Band bottom of a square array of quantum dots with plane group p4mm

A particle in the infinite continuum has H = −∇²/(4π²) + V. The cell is spanned by perpendicular vectors of length 1. With centres in fractional coordinates, V = −1 in discs of radius 0.15 centred at (0.2, 0.2), (0.2, 0.8), (0.8, 0.2) and (0.8, 0.8); and V = 0 elsewhere. Bound its least energy E₀.

Bounds are rounded outwards (lower ones down, upper ones up), and each term in a sum's upper bound is rounded up. Percentage widths come from the printed numbers.

The discs fill f = 4×π×0.15² ≈ 0.2827433 of the cell. So ⟨V⟩ ≈ −0.2827433, its variance is σ² ≈ 0.2027995, and −1 ≤ E₀ ≤ −0.2827. Wave vectors are listed in the reciprocal basis, so exp(2πi G·r) is periodic for integers G = (h, j), and |G|² = h² + j². The ground state is periodic, and every wave but the constant has kinetic energy t = |G|² ≥ 1. Temple's bound is ⟨V⟩ − σ²/(1 − 1 − ⟨V⟩) ≥ −1.000, no better than min V. Capping all those t at 1 lowers H to 1 + V minus the projector on the constant. So E is a lower bound if 1 + V − E is positive, with harmonic mean at least 1. At E = −0.5318 that mean is 1/(0.2827433/0.5318 + 0.7172567/1.5318) ≈ 1.00008.

The Fourier coefficients are V(G) = V f F S, where F = 2J₁(x)/x at x = 2π|G| × radius, and S is the mean of exp(−2πi G·r) over the centres. Let w sum |V(G)|² over a set of equivalent G, so that by Parseval the w total σ². Off the constant, H ≥ t − 1, so by the Schur complement any E below 0 with Σ w/(t − 1 − E) ≤ ⟨V⟩ − E is a lower bound. Try E = −0.3819, with F and w calculated from unrounded values:

G | count | t | x | F | S | w | w/(t − 0.6181) ≤
(1, 0) | 4 | 1 | 0.94 | 0.893 | 0.309 | 0.02435 | 0.06377
(1, 1) | 4 | 2 | 1.33 | 0.794 | 0.095 | 0.001837 | 0.00133
(2, 0) | 4 | 4 | 1.88 | 0.617 | −0.809 | 0.07967 | 0.02356
(2, 1) | 8 | 5 | 2.11 | 0.539 | −0.25 | 0.01159 | 0.00265
(2, 2) | 4 | 8 | 2.67 | 0.339 | 0.655 | 0.01575 | 0.00214
(3, 0) | 4 | 9 | 2.83 | 0.283 | −0.809 | 0.01680 | 0.00201
(3, 1) | 8 | 10 | 2.98 | 0.232 | −0.25 | 0.00216 | 0.00024
(3, 2) | 8 | 13 | 3.40 | 0.106 | 0.655 | 0.00307 | 0.00025

The remaining 0.0476, or 23% of σ², has t ≥ 16 and adds at most 0.00310. The total, 0.09905, is under ⟨V⟩ − E ≥ 0.09915, so E₀ ≥ −0.3819, which beats −0.5318.

In real space, cut out a disc of radius 0.2 around each dot, with a free (Neumann) wall, which can only lower the energy. These don't overlap, and H ≥ 0 between them. At E = −0.5798 the radial solution J₀(qr) has q ≈ 4.073, no node, and u′/u ≈ −1.306 at r = 0.15. The outer solution, with decay rate 4.7843 and no slope at the wall, has the lower value −1.307 there. Joined, they make a positive u with Hu ≥ Eu, so E₀ ≥ −0.5798, which is no better than −0.3819.

Now keep all waves below t = Λ, and write [g] for a function's matrix in them. Schur's bound subtracts ([V²] − [V]²)/(Λ − 1 − E) from [V]. Capping the kinetic energy at Λ replaces [V] by [1/(Λ + V − E)]⁻¹ − Λ + E, since a positive g is at least [1/g]⁻¹. Either way, E is a lower bound if t plus that matrix has no eigenvalue below E.

waves | Λ | Ritz (upper) | Schur | capped | width/(⟨V⟩ − E₀) | time
1 | 1 | −0.28 | −0.62 | −0.54 | 477% | 3 ms
9 | 4 | −0.305 | −0.366 | −0.360 | 101% | 4 ms
21 | 8 | −0.330 | −0.346 | −0.345 | 28% | 4 ms
69 | 25 | −0.3362 | −0.3386 | −0.3385 | 4.2% | 10 ms
193 | 64 | −0.33711 | −0.33758 | −0.33758 | 0.86% | 52 ms
593 | 193 | −0.337249 | −0.337334 | −0.337334 | 0.16% | 0.7 s

So −0.337334 ≤ E₀ ≤ −0.337249. The table's percentages take ⟨V⟩ − E₀ as 0.0545057. From 69 waves on, the width falls about as Λ^−1.6. The Ritz state has kinetic energy 0.055, and 39% of its weight in the discs, which fill 28%.

Second-order perturbation theory has Σw/t ≈ 0.02435 + 0.00092 + 0.01992 + 0.00232 + 0.00197 + 0.00187 + 0.00022 + 0.00024, plus at most 0.00298. Its energy, in [−0.3376, −0.3345], isn't placed on either side of E₀ by these bounds.

At other strengths:

V scaled by | ⟨V⟩ | capped, one wave | E₀ from 193 waves
−1 | 0.2827 | 0.1530 | [0.23365, 0.23397]
0.25 | −0.0707 | −0.0847 | [−0.07404, −0.07401]
1 | −0.2827 | −0.5318 | [−0.33758, −0.33711]
4 | −1.1310 | −3.3388 | [−1.9557, −1.9477]